A two-electron CdTe quantum dot in a magnetic field

Two electrons move in a continuous plane with ħω₀ = 3 meV of parabolic confinement and a perpendicular field of 3 T. CdTe is modelled by one band with m* = 0.096, dielectric constant 10.2 and |g*| = 1.6, taking 1 hartree = 27211.4 meV and μ_B = 0.057884 meV/T as exact. Is the ground state a singlet or a triplet?

Bounds on ε, on energies and on the fields at which levels change order are rounded outwards (lower ones down, upper ones up). Percentages come from the printed bounds.

In meV, ½ħω_c = 0.057884 × 3/0.096 = 1.808875, ħω = √(3² + 1.808875²) = 3.503146, and the effective hartree is 27211.4 × 0.096/10.2² = 25.10856. So the relative motion is p² + r²/4 + λ/r with λ = √(25.10856/3.503146) = 2.677206. If λ/r raises its lowest level of angular momentum m by ε, the energy is 3.503146(2 + m + ε) − 1.808875m, less 1.6 × 0.057884 × 3 = 0.277843 for the triplets of odd m. Only m ≥ 0 can win.

In the free state, Bazley gives ε ≥ min(λ/⟨r⟩, 2), and first order ε ≤ λ⟨r⟩/(2m + 1). The tangent 1/r ≥ 3/2a − r²/2a³ leaves an oscillator.
m | ⟨r⟩ | Bazley | a | tangent | first order
0 | √(π/2) | 2.000 | 2 | 2.0079 + 1(√0.3307 − 1), so 1.582 | 3.356
1 | (3/2)√(π/2) | 1.424 | 2.3 | 1.7460 + 2(√0.5599 − 1), so 1.242 | 1.678
2 | (15/8)√(π/2) | 1.139 | 2.7 | 1.4873 + 3(√0.7280 − 1), so 1.046 | 1.259

Now let f be that state times n powers of r. Rayleigh–Ritz gives upper bounds, and the inner projection λ/r ≥ λ|g⟩⟨g|r|g⟩⁻¹⟨g|, on the functions g = (free Hamiltonian − energy)f, gives lower ones.
m | at λ = 0 | simple bounds | n = 8
0 | 7.006 | [14.012, 18.763] | [14.48356, 14.48357]
1 | 8.423 | [13.411, 14.301] | [13.63387, 13.63388]
2 | 10.395 | [14.384, 14.806] | [14.55127, 14.55128]
The tangent at a = 3 puts m = 3 above 15.034 even with the Zeeman term, and rises by about 1.3 for each further m. So the ground state is the m = 1 triplet, with the m = 0 singlet 0.84968 to 0.84970 meV higher. Of the listed m, the simple bounds would leave m = 0 and 1 open.

The first five m have these energies at other fields, where a higher m may lie lower.
B (T) | ħω | λ | m = 0 | m = 1 | m = 2 | m = 3 | m = 4
0 | √(9 + 0²) = 3.000 | 2.893 | [12.774, 12.775] | [13.783, 13.784] | [15.829, 15.830] | [18.270, 18.271] | [20.895, 20.896]
0.75 | √(9 + 0.4522²) = 3.034 | 2.877 | [12.890, 12.891] | [13.392, 13.393] | [15.083, 15.084] | [17.032, 17.033] | [19.306, 19.307]
1.5 | √(9 + 0.9044²) = 3.133 | 2.831 | [13.231, 13.232] | [13.256, 13.257] | [14.643, 14.644] | [16.159, 16.160] | [18.143, 18.144]
4.5 | √(9 + 2.713²) = 4.045 | 2.491 | [16.281, 16.282] | [14.645, 14.646] | [15.236, 15.237] | [15.484, 15.485] | [16.791, 16.792]
6 | √(9 + 3.618²) = 4.700 | 2.311 | [18.405, 18.406] | [16.049, 16.050] | [16.414, 16.415] | [16.213, 16.214] | [17.371, 17.372]
9 | √(9 + 5.427²) = 6.201 | 2.012 | [23.119, 23.120] | [19.461, 19.462] | [19.555, 19.556] | [18.644, 18.645] | [19.693, 19.694]

These selected pairs of levels provably change order:
m | n | between (T) | width/upper end | time
0 and 1 | 2 | 1.26 and 2.50 | 50% | 0.42 s
0 and 1 | 3 | 1.5398 and 1.5409 | 0.071% | 0.26 s
0 and 1 | 4 | 1.54024 and 1.54026 | 0.0013% | 0.23 s
1 and 3 | 8 | 6.42607 and 6.42608 | 0.00016% | 0.27 s
1 and 2 | 8 | 10.89518 and 10.89519 | 9.2×10⁻⁵% | 0.34 s